Certified correlations of the spin-1 XXZ comb with biquadratic exchange

Each cell n ∈ ℤ has spins aₙ and bₙ of length 1 (ħ = 1), and

H = Σₙ [−(aˣₙaˣₙ₊₁ + aʸₙaʸₙ₊₁) − 2 aᶻₙaᶻₙ₊₁ + 0.5 (aˣₙbˣₙ + aʸₙbʸₙ) + aᶻₙbᶻₙ + (aₙ·aₙ₊₁)²].

Bound the mean of O = aˣₙaˣₙ₊₁ + aʸₙaʸₙ₊₁, averaged over n, in every ground state, and then other correlations.

Bounds, including those on probabilities, are rounded outwards (lower ones down, upper ones up). Widths and probabilities come from the printed bounds.

The spectrum of O runs from about −1.414 to about 1.414. A matrix-product state of bond dimension χ = 32 has energy at most U = −2.0537 per cell. A ground state of H is a trial state for H + tΣₙO, so if that operator's energy is at least L(t), then t⟨O⟩ ≥ L(t) − U.

For t = 1, that operator is the sum of the translates of

K = −2 aᶻ₁aᶻ₂ + 0.25 (aˣ₁bˣ₁ + aʸ₁bʸ₁) + 0.25 (aˣ₂bˣ₂ + aʸ₂bʸ₂) + 0.5 aᶻ₁bᶻ₁ + 0.5 aᶻ₂bᶻ₂ + (a₁·a₂)².

The lowest sectors of K begin at −2.051 for total Sᶻ = 0, −1.556 for ±1 and −1.062 for ±2. So ⟨O⟩ ≥ (−2.051 + 2.0537)/1 ≥ 0.002.

For t = −0.25, take

K = −0.9 (aˣ₁aˣ₂ + aʸ₁aʸ₂) − 0.35 (aˣ₂aˣ₃ + aʸ₂aʸ₃) − 1.9 aᶻ₁aᶻ₂ − 0.1 aᶻ₂aᶻ₃ + 0.2 (aˣ₁bˣ₁ + aʸ₁bʸ₁) + 0.3 (aˣ₂bˣ₂ + aʸ₂bʸ₂) + 0.2 aᶻ₁bᶻ₁ + 0.8 aᶻ₂bᶻ₂ + 0.7 (a₁·a₂)² + 0.3 (a₂·a₃)².

The lowest sectors of K begin at −2.018 for total Sᶻ = 0, −2.061 for ±1 and −1.864 for ±2. So ⟨O⟩ ≤ (−2.061 + 2.0537)/(−0.25) ≤ 0.030.

Averaged over translations, any state's density matrix on the consecutive sites a₁, b₁, a₂, b₂, a₃, b₃ (written a₁…b₃) has equal marginals on its first and last four spins. Minimizing the energy over all such matrices, at round values of t picked with hindsight from the optimization below, gives:

t | L(t) | ⟨O⟩
−1 | −2.090 | ≤ 0.037
−0.5 | −2.064 | ≤ 0.021
−0.2 | −2.0572 | ≤ 0.018
0.2 | −2.0527 | ≥ 0.005
0.5 | −2.051 | ≥ 0.005
1 | −2.050 | ≥ 0.003

With t optimized for each side (in places only coarsely), and shown rounded, the interval closes as follows. Each row rests on separate certificates, which are not printed. Widths are fractions of the operator's spectral range.

best cluster tried of each length, by L(0) | L(0) | best t found (lower, upper) | ⟨O⟩ | width | time
a₁b₁a₂ | −2.065 | 0.90, −0.54 | 0.002 to 0.066 | 2.3% | 0.1 s
a₁…b₂ | −2.0601 | 0.82, −0.42 | 0.003 to 0.047 | 1.6% | 0.2 s
a₁…a₃ | −2.05451 | 0.34, −0.25 | 0.005 to 0.018 | 0.46% | 0.8 s
a₁…b₃ | −2.05451 | 0.34, −0.25 | 0.005 to 0.018 | 0.46% | 12 s

Without any U, a₁…b₃ allows −1.216 to 1.216; with U = −1.99999 (χ = 1), −0.025 to 0.090; with U = −2.0516 (χ = 2), 0.001 to 0.024.

The same method bounds other means. The last two columns, from the density matrix that gives L(0) and from the trial state, are uncertified.

operator | spectral range | proved on a₁…b₃ | width | at L(0) | trial state
aˣₙaˣₙ₊₁ + aʸₙaʸₙ₊₁ | 2.828 | 0.005 to 0.018 | 0.46% | 0.011 | 0.008
aᶻₙaᶻₙ₊₁ | 2 | 0.967 to 0.981 | 0.70% | 0.974 | 0.975
aˣₙbˣₙ + aʸₙbʸₙ | 2.828 | −0.247 to −0.190 | 2.0% | −0.219 | −0.215
aᶻₙbᶻₙ | 2 | −0.9896 to −0.9818 | 0.39% | −0.9860 | −0.9870
(aₙ·aₙ₊₁)² | 3 | 1 to 1.00057 | 0.019% | 1.00008 | 1.00010
(aᶻₙ)² | 1 | 0.9835 to 0.9902 | 0.67% | 0.9871 | 0.9878
bᶻₙaᶻₙ₊₁ | 2 | −0.981 to −0.967 | 0.70% | −0.975 | −0.976
bˣₙaˣₙ₊₁ + bʸₙaʸₙ₊₁ | 2.828 | −0.072 to −0.021 | 1.8% | −0.046 | −0.038
bᶻₙaᶻₙ₊₂ | 2 | −0.981 to −0.967 | 0.70% | −0.975 | −0.975

These averages over n have consequences. The spin aₙ has z component 0 with mean probability 0.9 to 1.7%.